A particle in a polyiamond of 37 triangles

·· ·· ·· ·· ·· ▲A ▼B ▲C ·· ··
▲D ▼E ▲F ▼G ▲H ▼I ▲J ▼K ▲L ▼M
▼N ▲O ▼P ▲Q ▼R ▲S ▼T ▲U ▼V ▲W
▲X ▼Y ▲Z ▼a ▲b ▼c ▲d ▼e ·· ··
▼f ▲g ▼h ▲i ▼j ·· ·· ·· ·· ··
·· ·· ·· ▼k ·· ·· ·· ·· ·· ··

These equilateral triangles of side 1 are joined along their common edges. Bound the lowest eigenvalue λ₁ of the continuum −∇² with hard walls. Where is the particle?

Bounds are rounded outwards (lower ones down, upper ones up), and the tabulated levels μ are rounded down. Gaps come from the printed bounds.

The area is 37√3/4, so Faber–Krahn gives λ₁ ≥ 1.134. Along the three lattice directions, chord lengths ℓ are at most (5, 5, 4) in Q; (5, 4, 4) in F, O, P, Z, a and b; (4, 4, 4) in Y. Each chord costs at least π²/ℓ², |∇ψ|² is 2/3 of the three squared derivatives' sum, and no triangle, listed or not, has a smaller Σ1/ℓ² than the first, so λ₁ ≥ (2π²/3)(1/25 + 1/25 + 1/16) ≥ 0.9376.

Crouzeix–Raviart functions are linear on each triangle and match only at edge midpoints. Their lowest level μ obeys μu = 16u − 4s, where s sums u over the other edges of an edge's two triangles. By Collatz–Wielandt, the largest s/u for any positive u on the 46 inner edges bounds μ from below:

edge | u | s | s/u ≤
AB | 14 | 39 + 12 = 51 | 3.643
AI | 39 | 14 + 65 + 64 = 143 | 3.667
BC | 12 | 14 + 29 = 43 | 3.584
CK | 29 | 12 + 56 + 38 = 106 | 3.656
DE | 12 | 13 + 30 = 43 | 3.584
DN | 13 | 12 + 35 = 47 | 3.616
EF | 30 | 12 + 39 + 59 = 110 | 3.667
FG | 39 | 30 + 59 + 52 = 141 | 3.616
FP | 59 | 30 + 39 + 63 + 85 = 217 | 3.678
GH | 52 | 39 + 65 + 84 = 188 | 3.616
HI | 65 | 39 + 52 + 84 + 64 = 239 | 3.677
HR | 84 | 52 + 65 + 97 + 95 = 309 | 3.679
IJ | 64 | 39 + 65 + 56 + 74 = 234 | 3.657
JK | 56 | 29 + 64 + 74 + 38 = 205 | 3.661
JT | 74 | 64 + 56 + 86 + 65 = 271 | 3.663
KL | 38 | 29 + 56 + 20 + 34 = 139 | 3.658
LM | 20 | 38 + 34 = 72 | 3.600
LV | 34 | 38 + 20 + 43 + 21 = 122 | 3.589
NO | 35 | 13 + 63 + 52 = 128 | 3.658
OP | 63 | 59 + 35 + 52 + 85 = 231 | 3.667
OY | 52 | 35 + 63 + 34 + 59 = 191 | 3.674
PQ | 85 | 59 + 63 + 97 + 92 = 311 | 3.659
QR | 97 | 84 + 85 + 92 + 95 = 356 | 3.671
Qa | 92 | 85 + 97 + 77 + 78 = 337 | 3.664
RS | 95 | 84 + 97 + 86 + 82 = 349 | 3.674
ST | 86 | 74 + 95 + 82 + 65 = 316 | 3.675
Sc | 82 | 95 + 86 + 70 + 48 = 299 | 3.647
TU | 65 | 74 + 86 + 43 + 36 = 239 | 3.677
UV | 43 | 34 + 65 + 36 + 21 = 156 | 3.628
Ue | 36 | 65 + 43 + 23 = 131 | 3.639
VW | 21 | 34 + 43 = 77 | 3.667
XY | 34 | 52 + 13 + 59 = 124 | 3.648
Xf | 13 | 34 + 11 = 45 | 3.462
YZ | 59 | 52 + 34 + 77 + 54 = 217 | 3.678
Za | 77 | 92 + 59 + 54 + 78 = 283 | 3.676
Zh | 54 | 59 + 77 + 27 + 34 = 197 | 3.649
ab | 78 | 92 + 77 + 70 + 48 = 287 | 3.680
bc | 70 | 82 + 78 + 48 + 48 = 256 | 3.658
bj | 48 | 78 + 70 + 27 = 175 | 3.646
cd | 48 | 82 + 70 + 23 = 175 | 3.646
de | 23 | 36 + 48 = 84 | 3.653
fg | 11 | 13 + 27 = 40 | 3.637
gh | 27 | 54 + 11 + 34 = 99 | 3.667
hi | 34 | 54 + 27 + 27 + 17 = 125 | 3.677
ij | 27 | 48 + 34 + 17 = 99 | 3.667
ik | 17 | 34 + 27 = 61 | 3.589

So μ ≥ 16 − 4×287/78 = 50/39, from ab. Liu's bound 1/λ₁ ≤ 1/μ + (0.1893h)² allows for what such functions miss on triangles of side h. With h = 1 it gives λ₁ ≥ 1.225. From above, take a continuous piecewise linear ψ with these values on the lattice with h = 1/2, where dots lie on the wall:

                         ·   ·   ·
                       ·   3   3   ·
     ·   ·   ·   ·   ·   6   7   5   ·   ·   ·
   ·   3   6   8  10  11  12  10   6   2   ·
 ·   3   8  13  16  17  17  14  10   5   ·
   ·   6  13  18  20  20  17  12   7   2   ·
     ·  10  16  19  19  16  12   7   ·   ·   ·
   ·   6  12  16  16  13   8   5   ·
 ·   3   7  11  11   8   ·   ·   ·
   ·   3   5   6   5   ·
     ·   ·   ·   2   ·
               ·   ·
                 ·

With Σψ² = 6894 and Σψψ′ = 18709 over neighbouring pairs, λ₁ ≤ 32(20682 − 18709)/(20682 + 18709) ≤ 1.603. On finer meshes, the same two methods give:

h | edges | μ | lower | upper | gap/upper | time
1/2 | 203 | 1.455 | 1.436 | 1.595 | 10% | 10 ms
1/4 | 850 | 1.492 | 1.487 | 1.538 | 3.3% | 20 ms
1/8 | 3476 | 1.505 | 1.503 | 1.520 | 1.1% | 60 ms
1/16 | 14056 | 1.5093 | 1.5089 | 1.5142 | 0.35% | 0.7 s (also bounding λ₂ to λ₅)

Given λ₂ ≥ 2.71 from the last mesh, Lehmann–Goerisch with 3181 quartic functions narrows this to 1.511544 ≤ λ₁ ≤ 1.511564.

From the largest down, the probabilities in the best trial state, and in brackets those of the Crouzeix–Raviart eigenvector at h = 1 (both uncertified), are Q 10.3% (9.5%), R 10.2% (9.6%), S 8.9% (8.5%), a 8.4% (7.8%), P 6.2% (5.5%), T 6.1% (6.2%), H 5.0% (5.2%), Z 4.9% (4.7%), c 4.8% (5.1%), b 4.7% (4.9%), J 4.5% (4.6%), I 3.1% (3.6%) and the other 25 together 22.9% (24.8%).